Is there a complete gap above band 1 of an oblique lattice with plane group p2?

An atom in the infinite continuum has H = −∇² + V with

V = −2 cos x − 2 cos(x − y).

The coordinates are the phases bᵢ·r of the cell's reciprocal basis, so ∇² = ∂x² + 0.5∂x∂y + 2∂y², with energies in units of ħ²b₁²/2m. Reciprocal vectors G = (h, j) have integer entries, and |G|² = h² + 0.5hj + 2j². Bound Δ = min E₂(k) − max E₁(k), over the whole Brillouin zone of the primitive cell. Γ is the point k = 0.

Bounds are rounded outwards (lower ones down, upper ones up), and squared distances are rounded up. Percentages and bounds on Δ come from the printed numbers, unless marked “before rounding” or “by slope”.

Term by term, V ≥ v = −(2×1 + 2×1) = −4. Treated as separate oscillators (uncertified), the wells give Δ ≈ 1.7.

well at (in units of π) | per primitive cell | V | curvatures κ | quanta √(2κ) | lowest level
(0, 0) | 1 | −4.00 | 1.38, 5.62 | 1.66, 3.35 | −1.50

Symmetry and time reversal leave 1/2 of the zone, a polygon with corners (4/31, −16/31), (−4/31, 16/31), (19/31, −14/31), (12/31, 14/31) and (12/31, −17/31), where |k|² ≤ 20/31. Plane waves up to a cutoff give upper bounds. On the rest H(k) ≥ d(G) = (|G| − |k|max)² − 4. If every d exceeds −0.1, subtracting Σ V|G⟩⟨G|V/(d + 0.1) over them (Schur) gives a lower matrix, whose levels below −0.1 are lower bounds at every k. Where a coarse search puts the edges, the two matrices give:

G² up to | waves | least d | E₁ at (0, 1/2) | E₂ at (0, 1/2)
5 | 13 | (√7 − 0.803)² − 4 ≈ −0.6 | ≤ −1.59, no lower bound | ≤ −0.28, no lower bound
10 | 27 | (√12.5 − 0.803)² − 4 ≈ 3.5 | [−1.6938, −1.6839] | [−0.4491, −0.4406]
20.5 | 51 | (√22.5 − 0.803)² − 4 ≈ 11.5 | [−1.68790, −1.68748] | [−0.44493, −0.44486]
41 | 97 | (√45 − 0.803)² − 4 ≈ 30.9 | [−1.68774, −1.68773] | [−0.44491, −0.44490]

With 97 waves, the symmetry points and corners show that Δ ≤ −0.44 + 1.69 = 1.25:

k | levels for V = 0 | E₁ | E₂
Γ | 0, 1 (×2) | [−1.77, −1.76] | [−0.23, −0.22]
(1/2, 0) | 1/4 (×2) | [−1.77, −1.76] | [−0.29, −0.28]
(0, 1/2) | 1/2 (×2) | [−1.69, −1.68] | [−0.45, −0.44]
(1/2, −1/2) | 5/8 (×2) | [−1.69, −1.68] | [−0.42, −0.41]
(4/31, −16/31) | 16/31 (×2) | [−1.69, −1.68] | [−0.45, −0.44]
(19/31, −14/31) | 20/31 (×3) | [−1.70, −1.69] | [−0.42, −0.41]

In between, use that H(k) − |k|² is affine in k. Cut the domain into six cells and freeze the lowest state of each centre. Its energy is at least E₁ and convex in k, so the corners prove E₁ ≤ −1.34:

corners | top Ritz value there
(0, 0), (−4/31, 16/31), (12/31, 14/31) | −1.55, −1.56, −1.53
(4/31, −16/31), (0, 0), (8/31, −1/31) | −1.45, −1.71, −1.70
(4/31, −16/31), (19/31, −14/31), (8/31, −1/31) | −1.54, −1.59, −1.59
(4/31, −16/31), (19/31, −14/31), (12/31, −17/31) | −1.62, −1.62, −1.68
(8/31, −1/31), (0, 0), (12/31, 14/31) | −1.72, −1.67, −1.44
(8/31, −1/31), (19/31, −14/31), (12/31, 14/31) | −1.73, −1.37, −1.34

For E₂, cut the domain afresh, and in each cell add to the lower matrix a large multiple of the projector on the centre's lowest state. That has rank one, so the least eigenvalue μ is still at most E₂. For any point c, μ − |k − c|² is concave in k, so its least value at the corners bounds the whole cell. With rounded entries this gives E₂ ≥ −1.02:

corners | μ there | c | squared distance to c | least difference
(0, 0), (−4/31, 16/31), (12/31, 14/31) | −0.36, −0.47, −0.54 | (0.2, 0.31) | 0.27, 0.16, 0.09 | −0.63
(4/31, −16/31), (0, 0), (8/31, −1/31) | −0.62, −0.24, −0.31 | (0.15, −0.42) | 0.02, 0.35, 0.34 | −0.65
(4/31, −16/31), (19/31, −14/31), (8/31, −1/31) | −0.58, −0.42, −0.31 | (0.17, −0.4) | 0.04, 0.20, 0.30 | −0.62
(4/31, −16/31), (19/31, −14/31), (12/31, −17/31) | −0.47, −0.47, −0.43 | (0.37, −0.48) | 0.07, 0.07, 0.01 | −0.54
(8/31, −1/31), (0, 0), (12/31, 14/31) | −0.27, −0.32, −0.63 | (0.29, 0.33) | 0.27, 0.35, 0.05 | −0.68
(8/31, −1/31), (19/31, −14/31), (12/31, 14/31) | −0.28, −0.57, −0.65 | (0.49, 0.02) | 0.07, 0.44, 0.37 | −1.02

Conversely, E₁ ≥ −1.68774 at (0, 1/2) and E₂ ≤ −0.44490 there too, so Δ ≤ 1.24284. The slack is the distance to that, as a share of its size. Now bisect the worst cell repeatedly, each half keeping its parent's bound if that is better. Here the corner values and distances aren't rounded. For comparison, the last column uses only that √(E + 4) has slope at most 1 in k, with at least as many cells.

cells | max E₁ ≤ | min E₂ ≥ | Δ ≥ | slack | time | Δ ≥, by slope
3 + 3 | −0.98 | −1.27 | −0.29 | 123% | 15 ms | −5.01
6 + 6 | −1.34 | −1.00 | 0.34 | 73% | 36 ms | −2.97
24 + 24 | −1.62 | −0.48 | 1.14 | 8.3% | 0.2 s | −0.38
100 + 100 | −1.6825 | −0.4450 | 1.2375 | 0.43% | 0.8 s | 0.53
400 + 100 | −1.68764 | −0.44493 | 1.24271 | 0.010% | 1.5 s | 0.94

So 1.24271 ≤ Δ ≤ 1.24284, and the gap is complete. Before rounding, the cutoff's uncertainty in the two levels behind the upper bound makes up under 1% of this interval. Discarding the cells whose bounds rule them out puts the minimum within 0.13 of (0, 1/2), up to symmetry. The oscillator estimate is about 1.4 times the gap.

The same proof at other depths gives:

V scaled by | max E₁ | min E₂ | Δ
0.25 | [0.20, 0.21] | [0.40, 0.41] | [0.19, 0.21]
0.5 | [−0.37, −0.36] | [0.24, 0.25] | [0.60, 0.62]
0.75 | [−1.01, −1.00] | [−0.06, −0.05] | [0.94, 0.96]
1 | [−1.68774, −1.68764] | [−0.44493, −0.44490] | [1.24271, 1.24284]